Bounds on the pair-binding energy of a seven-site cluster with 10 bonds in the attractive Hubbard model

The seven sites have one orbital each, and the 10 bonds are 1–2–3–4–5–6, 1–4, 1–5, 2–6, 3–6 and 3–7. The Hamiltonian is H = −t Σ hᵢⱼ + U Σ nᵢ↑nᵢ↓, where hᵢⱼ = Σσ (c†ᵢσ cⱼσ + h.c.) hops along a bond. Here t = −1 and U = −3, so energies are in units of |t|.

E(N) is the lowest energy of this finite lattice model with N electrons and any spin. We bound Δ = E(8) + E(6) − 2E(7).

Bounds are rounded outwards (lower ones down, upper ones up). Differences and percentages come from the printed numbers.

The one-electron levels are −2.172, −2, −0.542, 0, 0.468, 1.187 and 3.059, so seven free electrons leave an open shell, with one in the orbital at 0. Site by site, the frontier orbital is (0.50, 0.50, 0, 0, −0.50, −0.50, 0) at 0.

energy | N = 6 | N = 7 | N = 8 | second difference
free electrons | −9.428 | −9.428 | −9.428 | 0.000
least interaction energy | −9 | −9 | −12 | −3
best determinant found (upper bounds) | −13.656 | −14.686 | −16.689 | −0.973
Lanczos vector (upper bounds) | −14.522 | −15.474 | −17.608 | −1.182

The Lanczos vectors have spins 0, 1/2 and 0. To prove Δ < 0, a lower bound on E(7) must exceed the mean of its neighbours' upper bounds, −16.065. For each N we minimize ⟨H⟩ over moments for which ⟨A†B⟩ is a positive semidefinite matrix and ⟨A†(Σnᵢ − N)⟩ = 0, averaging over the symmetry (1↔5, 2↔6), and verify the dual solution in interval arithmetic. For N = 7 every multiplet has a member with total Sᶻ = ½, so that is fixed too. At odd N, operators that lead to an impossible sector are set to annihilate the state. Rung 0 draws A and B from 1, cᵢσ, nᵢ, nᵢ↑nᵢ↓, cᵢ↑cᵢ↓ and the spins Sᵢ, and each later rung adds a family, all together with adjoints, spin-rotated images and i ↔ j.

rung | added | most moments | seconds | E(6) ≥ | E(7) ≥ | E(8) ≥ | Δ ≥ | Δ ≤
0 | – | 178 | 0.2 | −18.429 | −18.429 | −21.429 | −8.910 | 4.728
1 | nᵢ↓cᵢ↑ on the 7 sites | 252 | 0.2 | −15.151 | −16.300 | −18.207 | −2.410 | 0.470
2 | c†ⱼ↓cᵢ↑cᵢ↓ on the 10 bonds | 608 | 0.5 | −15.024 | −16.085 | −18.104 | −2.180 | 0.040
3 | nᵢcⱼ↑ on the 10 bonds | 1146 | 1.7 | −14.700 | −15.772 | −17.771 | −1.523 | −0.586
4 | c†ᵢσ cⱼσ′ and cᵢσ cⱼσ′ on the 10 bonds | 1560 | 2.8 | −14.693 | −15.767 | −17.763 | −1.508 | −0.596
5 | c†ₖ↓cᵢ↑cᵢ↓ on the 9 pairs i, k two bonds apart | 2102 | 5.3 | −14.645 | −15.684 | −17.719 | −1.416 | −0.762
6 | nᵢcₖ↑ on the 9 pairs i, k two bonds apart | 2461 | 10 | −14.598 | −15.621 | −17.684 | −1.334 | −0.888
7 | Sᶻᵢcⱼ↑ + S⁻ᵢcⱼ↓ on the 10 bonds | 3472 | 26 | −14.580 | −15.589 | −17.662 | −1.294 | −0.952

Rung 3 is the first to prove Δ < 0, so no chemical potential makes N = 7 the ground state. Moving one electron between two separate copies that hold 7 each lowers their total energy by 0.952 to 1.294. The last brackets on the three energies are 0.058, 0.115 and 0.054 wide, which makes that on Δ 0.342 wide, or 29% of the trial states' |Δ|.

Rung 6 gives these bounds when it is told less about the sector. With only the mean number fixed, it admits an equal mixture of 6 and 8 electrons, so no list of operators could prove Δ < 0.

rung 6 with | E(6) ≥ | E(7) ≥ | E(8) ≥ | Δ ≥ | Δ ≤
no condition on Sᶻ | −14.598 | −16.171 | −17.684 | −1.334 | 0.212
only ⟨Σnᵢ⟩ = N | −14.599 | −16.188 | −17.685 | −1.336 | 0.246

These are some of the last rung's uncertified moments, with the symmetry-averaged trial states' in brackets.

moment | N = 6 | N = 7 | N = 8
⟨n₁⟩ | 0.879 (0.875) | 1.054 (1.087) | 1.282 (1.314)
⟨n₂⟩ | 0.668 (0.628) | 0.935 (0.895) | 1.137 (1.138)
⟨n₃⟩ | 1.069 (1.072) | 1.043 (1.071) | 1.051 (1.065)
⟨n₄⟩ | 1.036 (1.074) | 1.052 (1.074) | 1.111 (1.098)
⟨n₇⟩ | 0.801 (0.848) | 0.928 (0.891) | 1.001 (0.932)
Σ⟨nᵢ↑nᵢ↓⟩ | 2.095 (2.061) | 2.391 (2.303) | 3.125 (3.100)

Around other electron numbers, rung 6 gives:

N | E(N) ≥ | E(N) ≤ | Δ ≥ | trial Δ | Δ ≤
3 | −7.723 | −7.715 | – | – | –
4 | −10.972 | −10.950 | 1.912 | 1.994 | 2.038
5 | −12.265 | −12.191 | −1.188 | −1.090 | −0.942
6 | −14.598 | −14.522 | 1.158 | 1.379 | 1.531
7 | −15.621 | −15.474 | −1.334 | −1.182 | −0.888
8 | −17.684 | −17.608 | 1.183 | 1.413 | 1.565
9 | −18.412 | −18.329 | −1.249 | −1.139 | −0.973
10 | −20.223 | −20.189 | 1.402 | 1.492 | 1.560
11 | −20.564 | −20.557 | – | – | –